Ising model on the star lattice, with J₁, J₂, J₃, J₆ and h

The infinite star lattice has sites (0,−5), (−5,0), (5,0), (3,1), (1,3), (0,5), repeated with periods (4,4) and (−4,8), with metric R² = x² + xy + y². Each site has a spin σ = ±1, and H = Σ J σᵢσⱼ − Σ h σᵢ, counting each pair once, with couplings labelled by symmetry class.

class | R² | example | pairs per site
1 | 3 | (5,0) to (3,1) | 1
2 | 4 | (3,1) to (1,3) | 1/2
3 | 13 | (5,0) to (1,3) | 2
6 | 28 | (5,0) to (−1,4) | 1

Bound the ground-state energy per site, E₀, for (J₁, J₂, J₃, J₆, h) = (12, 9, 1, −2, 7), (4, 1, 1, 1, 13), (6, 5, 2, 1, 7), (5, −2, −1, 2, 2), (4, 3, 1, −1, 1) and (5, 5, 3, 2, 11).

With spatial averages M = ⟨σ⟩ and C = ⟨σᵢσⱼ⟩, the energy per site is E = J₁C₁ + (1/2)J₂C₂ + 2J₃C₃ + J₆C₆ − hM. An inequality that holds in every state of a small cluster can be averaged over all the cluster's symmetry images. That makes it a linear constraint on these moments in any configuration, periodic or not. Below, a, b, c, … are the values on a cluster's sites, in order, and brackets give the classes of their pairs. Each step adds a constraint that the last optimum violates, and minimizes E again. The steps were picked from a wider search, with the final certificate known.

For (12, 9, 1, −2, 7), E = −7M + 12C₁ + (9/2)C₂ + 2C₃ − 2C₆. Term by term, E ≥ −55/2 at the moments (M, C₁, C₂, C₃, C₆) = (1, −1, −1, −1, 1).
On the pair a (3,1), b (1,3) [in class 2], L₁ = ⟨(1−a)(1−b)⟩ = 1 − 2M + C₂ ≥ 0. It was −2 at the last optimum; now linear programming gives E ≥ −41/2 at (0, −1, −1, −1, 1).
On the equilateral triangle a (4,−1), b (5,0), c (3,1) [all pairs in class 1], ⟨(a+b+c)²⟩ = 3 + 6C₁ ≥ 1, as the sum is odd, so L₂ = 1 + 3C₁ ≥ 0. It was −2; now E ≥ −25/2 at (0, −1/3, −1, −1, 1).
On (5,0), (3,1), (1,3) [ab in class 1; bc in 2; ac in 3], (a+b+c)² ≥ 1 gives L₃ = 1 + C₁ + C₂ + C₃ ≥ 0. It was −4/3; now E ≥ −67/6 at (2/3, −1/3, 1/3, −1, 1).
On (5,0), (1,3) [in class 3], L₄ = ⟨(1−a)(1−b)⟩ = 1 − 2M + C₃ ≥ 0. It was −4/3; now E ≥ −21/2 at (1/3, −1/3, −1/3, −1/3, 1).
On a (4,−1), b (5,0), c (3,1), d (1,3) [ab, ac, bc in 1; cd in 2; ad, bd in 3], ⟨(a+b+c+d−1)²⟩ = 5 − 8M + 6C₁ + 2C₂ + 4C₃ ≥ 1, so L₅ = 2 − 4M + 3C₁ + C₂ + 2C₃ ≥ 0. It was −4/3; now E ≥ −181/18 at (1/9, −1/3, −7/9, 1/9, 1).
On (5,0), (3,1), (−1,4) [ab in 1; bc in 3; ac in 6], (a+b−c)² ≥ 1 gives L₆ = 1 + C₁ − C₃ − C₆ ≥ 0. It was −4/9; now E ≥ −55/6 at (1/9, −1/3, −7/9, 1/9, 5/9).
The certificate is E + 55/6 = (3/2)L₁ + (5/3)L₂ + 2L₃ + L₅ + 2L₆, in which no term is negative. From above, a search of periodic cells suggests σ = −1 only at (1,−16), (8,−9), (0,−7), (5,−5), (1,−4), (−3,−1), (4,−1), (−7,0), (7,0), (19,0), (−9,1), (8,1), (15,1), (−4,3), (1,3), (−13,4), (9,4), (−5,5), (0,5), (5,7), (3,8), (−8,9), (−1,9), (0,19), with periods (12,12), (−12,24) (54-site cell). Per cell 36 of 54, 24 of 27, 48 of 108 and 12 of 54 pairs are antiparallel, which matches the optimum, so E₀ = −55/6.
Relative to the ordering energy (a uniformly random configuration’s energy minus this one’s), 55/6, the gap went 200%, 124%, 36%, 22%, 15%, 9.7%, 0, and dropping one constraint reopens it to 5.5% (L₁), 36% (L₂), 9.1% (L₃), 15% (L₅) or 9.7% (L₆). For general couplings the multipliers are (2J₂ − 8J₃ + 4J₆ + h)/6 on L₁, (6J₁ + J₂ − 16J₃ + 14J₆ − h)/18 on L₂, (J₂ + 2J₃ − J₆ − h)/3 on L₃, (4J₃ + h − J₂ − 2J₆)/6 on L₅ and −J₆ on L₆. Varying h alone, the proof holds for 1 ≤ h ≤ 13. Below 1 the structure is beaten by σ = −1 only where 3x + y ≡ 1, 2, 7 mod 8 (12-site cell), with moments (0, −1/3, −1, 1/3, 1/3). Above 13 it is beaten by σ = −1 only where 5x + y ≡ 1, 4, 8, 17 mod 24 (12-site cell), with moments (1/3, −1/3, −1/3, 1/3, 1/3).

For (4, 1, 1, 1, 13), E = −13M + 4C₁ + (1/2)C₂ + 2C₃ + C₆. With L₁ to L₆, E ≥ −77/6 at (1, −1/3, 1, 1, −1).
On (5,0), (3,1) [in class 1], L₇ = ⟨(1−a)(1−b)⟩ = 1 − 2M + C₁ ≥ 0. It was −4/3; now E ≥ −15/2 at (1, 1, 1, 1, −1).
On (5,0), (−1,4) [in class 6], L₈ = ⟨(1−a)(1−b)⟩ = 1 − 2M + C₆ ≥ 0. It was −2; now E ≥ −13/2 at (1/2, 0, 0, 0, 0).
The certificate is E + 13/2 = (1/4)L₁ + (3/2)L₄ + (1/4)L₅ + (13/4)L₇ + L₈. Take σ = −1 only at (−1,−3), (4,−3), (7,0), (−4,3), (1,3), (1,8), with periods (8,8), (−8,16) (24-site cell). Per cell 12 of 24, 6 of 12, 24 of 48 and 12 of 24 pairs are antiparallel, which matches the optimum, so E₀ = −13/2.
Relative to the ordering energy, 13/2, the gap went 97%, 15%, 0, and dropping one constraint reopens it to 5.1% (L₁), 46% (L₄), 5.1% (L₅), 31% (L₇) or 15% (L₈). For general couplings the multipliers are (3J₂ + h − 2J₁ − 4J₃ − 2J₆)/8 on L₁, (4J₃ + h − 2J₁ − J₂ − 2J₆)/4 on L₄, (2J₁ + J₂ + 4J₃ + 2J₆ − h)/8 on L₅, (2J₁ − 3J₂ − 12J₃ − 6J₆ + 3h)/8 on L₇ and J₆ on L₈. Varying h alone, the proof holds for 11 ≤ h ≤ 15. Below 11 the structure is beaten by σ = −1 only where x ≡ 0, 5, 7 mod 12 (18-site cell), with moments (1/3, −1/3, 1, −1/3, −1/3). Above 15 it is beaten by σ = +1 everywhere, with moments (1, 1, 1, 1, 1).

For (6, 5, 2, 1, 7), E = −7M + 6C₁ + (5/2)C₂ + 4C₃ + C₆. With L₁ to L₈, E ≥ −31/6 at (0, −1/3, −1/3, −1/3, −1).
On the parallelogram a (5,0), b (3,1), c (1,3), d (−1,4) [ab, cd in 1; bc in 2; ac, bd in 3; ad in 6], ⟨(a+b+c+d−1)²⟩ = 5 − 8M + 4C₁ + 2C₂ + 4C₃ + 2C₆ ≥ 1, so L₉ = 2 − 4M + 2C₁ + C₂ + 2C₃ + C₆ ≥ 0. It was −2/3; now E ≥ −83/18 at (1/9, −1/3, −7/9, 1/9, −1/3).
The certificate is E + 83/18 = (1/6)L₁ + (4/9)L₂ + (2/3)L₃ + (2/3)L₅ + L₉. Take σ = −1 only where 8x + y ≡ 1, 4, 5, 17, 28, 31, 32, 35 mod 36 (18-site cell). Per cell 12 of 18, 8 of 9, 16 of 36 and 12 of 18 pairs are antiparallel, which matches the optimum, so E₀ = −83/18.
Relative to the ordering energy, 83/18, the gap went 12%, 0, and dropping one constraint reopens it to 1.2% (L₁), 19% (L₂), 16% (L₃), 19% (L₅) or 12% (L₉). As M = 1/9 − (1/6)L₁ + (1/18)L₂ + (1/3)L₃ − (1/6)L₅, any configuration within ε of E₀ has 1/9 − ε ≤ M ≤ 1/9 + (1/2)ε.

For (5, −2, −1, 2, 2), E = −2M + 5C₁ − C₂ − 2C₃ + 2C₆. With L₁ to L₉, E ≥ −20/3 at (0, −1/3, 1, 1, −1).
On the sites of L₃, (a+b−c)² ≥ 1 gives L₁₀ = 1 + C₁ − C₂ − C₃ ≥ 0. It was −4/3; now E ≥ −16/3 at (0, −1/3, −1/3, 1, −1).
On (4,−1), (5,0), (1,3) [ab in 1; ac, bc in 3], (a+b−c)² ≥ 1 gives L₁₁ = 1 + C₁ − 2C₃ ≥ 0. It was −4/3; now E ≥ −14/3 at (0, −1/3, 1/3, 1/3, −1).
On a (4,−1), b (5,0), c (7,0), d (3,1), e (8,1), f (1,3), g (8,3), k (0,5), l (0,7), add these lines, whose means follow the arrows:
  2(ab + ad + bd) → 6C₁
  −2(bc + df) → −4C₂
  −2(bf + cd) − 3(ac + af) → −10C₃
  3(ae + ak) → 6C₆
  2cf − (bg + dl) → 0, in a further class 5, with R² = 27
  bl + dg − (ck + ef) → 0, in a further class 7, with R² = 39
  2ek − 2gl → 0, in a further class 8′, with R² = 48
Over 2⁹ states the least sum is −10, so L₁₂ = 5 + 3C₁ − 2C₂ − 5C₃ + 3C₆ ≥ 0. It was −4/3; now E ≥ −38/9 at (2/9, −1/3, 1/3, 1/3, −5/9).
The certificate is E + 38/9 = (11/9)L₂ + L₈ + (1/3)L₁₀ + (1/3)L₁₂. Take σ = −1 only at (4,−13), (−1,−8), (9,−8), (−1,−3), (4,−3), (11,−3), (−8,−1), (−3,−1), (5,0), (7,0), (3,1), (8,1), (1,3), (8,3), (−13,4), (−3,4), (0,5), (7,5), (0,7), (5,7), (1,8), (3,8), (−8,9), (−3,11), with periods (12,12), (−12,24) (54-site cell). Per cell 36 of 54, 6 of 27, 48 of 108 and 48 of 54 pairs are antiparallel, and the moments are (1/9, −1/3, 5/9, 1/9, −7/9), so E₀ = −38/9.
Relative to the ordering energy, 38/9, the gap went 58%, 26%, 11%, 0, and dropping one constraint reopens it to 42% (L₂), 11% (L₈), 4.2% (L₁₀) or 11% (L₁₂). The simpler choice of σ = −1 only where x + y ≡ 0, 1, 5 mod 8 (12-site cell) has moments (0, −1/3, −1/3, 1/3, −1), so the certificate's nonzero term is L₁₀ = 2/3, and it lies (1/3)·(2/3) = 2/9 above the lower bound.

For (4, 3, 1, −1, 1), E = −M + 4C₁ + (3/2)C₂ + 2C₃ − C₆. With L₁ to L₁₂, E ≥ −11/3 at (−1/6, −1/3, 1/3, −1, 1).
On the sites of L₁₂, add:
  2(ab + ad + bd) → 6C₁
  2(bc + df) → 4C₂
  3(ac + af) + 2(bf + cd) → 10C₃
  −3(ae + ak) → −6C₆
  2cf − (bg + dl) → 0, in class 5
  bl + dg − (ck + ef) → 0, in class 7
  2ek − 2gl → 0, in class 8′
Over 2⁹ states the least sum is −10, so L₁₃ = 5 + 3C₁ + 2C₂ + 5C₃ − 3C₆ ≥ 0. It was −10/3; now E ≥ −29/9 at (1/18, −1/3, −5/9, −1/9, 7/9).
On the sites of L₁₂, add:
  −(c + e + f + k) − 2(b + d) → −8M
  6bd + 3(ab + ad) + 2(ce + fk) → 16C₁
  3(bc + df) + eg + kl → 8C₂
  3(bf + cd) + ac + af + cg + fl → 10C₃
  −2(ae + ak) → −4C₆
  bl + dg − (ck + ef) → 0, in class 7
  ek − gl → 0, in class 8′
Over 2⁹ states the least sum is −14, so L₁₄ = 7 − 4M + 8C₁ + 4C₂ + 5C₃ − 2C₆ ≥ 0. It was −2/9; now E ≥ −19/6 at (0, −1/3, −5/9, −1/9, 7/9).
The certificate is E + 19/6 = (5/12)L₂ + (1/4)L₃ + (1/8)L₆ + (1/8)L₁₃ + (1/4)L₁₄. Take σ = −1 only where 7x + y ≡ 1, 2, 3, 5, 9, 10, 18, 19, 23 mod 24 (36-site cell). Per cell 24 of 36, 14 of 18, 40 of 72 and 4 of 36 pairs are antiparallel, which matches the optimum, so E₀ = −19/6.
Relative to the ordering energy, 19/6, the gap went 16%, 1.8%, 0, and dropping one constraint reopens it to 26% (L₂), 2.6% (L₃), 1.8% (L₆), 11% (L₁₃) or 1.8% (L₁₄). For general couplings the multipliers are (12J₁ − 8J₂ + 8J₃ + 8J₆ − 9h)/36 on L₂, (8J₂ − 8J₃ + 4J₆ − 9h)/12 on L₃, (2J₂ − 8J₃ − 4J₆ − h)/8 on L₆, (8J₃ − 2J₂ − 4J₆ − 3h)/24 on L₁₃ and h/4 on L₁₄. Varying h alone, the proof holds for 0 ≤ h ≤ 4/3.

For (5, 5, 3, 2, 11), E = −11M + 5C₁ + (5/2)C₂ + 6C₃ + 2C₆. With L₁ to L₁₄, E ≥ −6 at (0, 0, 0, −1, 0).
On a cluster of 16 sites, optimized weights (not listed), checked on all 2¹⁶ states, give L₁₅ = 79 − 102M + 41C₁ + 21C₂ + 94C₃ − 5C₆ ≥ 0. It was −15; now E ≥ −457/78 at (3/13, 7/39, −7/13, −7/13, 7/39).
On a (7,−7), b (5,−5), c (1,−4), d (3,−4), e (4,−3), f (11,−3), g (9,−1), k (7,0), l (8,1), m (1,3), o (8,3), p (−3,4), r (−1,4), s (0,5), t (0,7), add:
  −8(b + d + g + l + r + s) − 10(e + k + m) − 11(a + c + f + o + p + t) → −144M
  4(bd + be + de + gk + gl + kl + mr + ms + rs) → 36C₁
  7(ab + cd + fg + lo + pr + st) → 42C₂
  7(ae + ce + fk + ko + mp + mt) + 4(ad + bc + fl + go + ps + rt) → 66C₃
  4(ac + fo + pt) − 4(ek + em + km) → 0, in class 5
  3(af + cp + ot) − 3(bg + dr + ls) → 0, in class 8′
Over 2¹⁵ states the least sum is −84, so L₁₆ = 14 − 24M + 6C₁ + 7C₂ + 11C₃ ≥ 0. It was −2/13; now E ≥ −41/7 at (51/224, 19/112, −57/112, −61/112, 19/112).
The certificate is E + 41/7 = (5/12)L₄ + (3/28)L₅ + (173/84)L₉ + (1/84)L₁₅ + (1/84)L₁₆. Take σ = −1 only at (−3,−8), (0,−5), (5,−5), (−1,−3), (4,−3), (−8,−1), (9,−1), (−7,0), (7,0), (15,1), (−4,3), (1,3), (9,4), (−5,5), (0,5), (3,8), (4,9), (7,12), with periods (−8,16), (20,8) (48-site cell). Per cell 20 of 48, 18 of 24, 72 of 96 and 20 of 48 pairs are antiparallel, and the moments are (1/4, 1/6, −1/2, −1/2, 1/6), so −41/7 ≤ E₀ ≤ −35/6. The gap, (1/84)·2 = 1/42, comes from L₁₅ = 2. The search did not close it.
Relative to the ordering energy, 35/6, the gap went 2.9%, 0.44%, 0.41%, and dropping one constraint widens it to 4.8% (L₄), 2.1% (L₅), 31% (L₉), 2.9% (L₁₅) or 0.44% (L₁₆). The simpler choice of σ = −1 only at (−1,−3), (4,−3), (7,0), (−4,3), (1,3), (1,8), with periods (8,8), (−8,16) (24-site cell) has moments (1/2, 0, 0, 0, 0), so the certificate's nonzero terms are L₁₅ = 28 and L₁₆ = 2, and it lies (1/84)·28 + (1/84)·2 = 5/14 above the lower bound.

The searches whose results were kept took 3 s.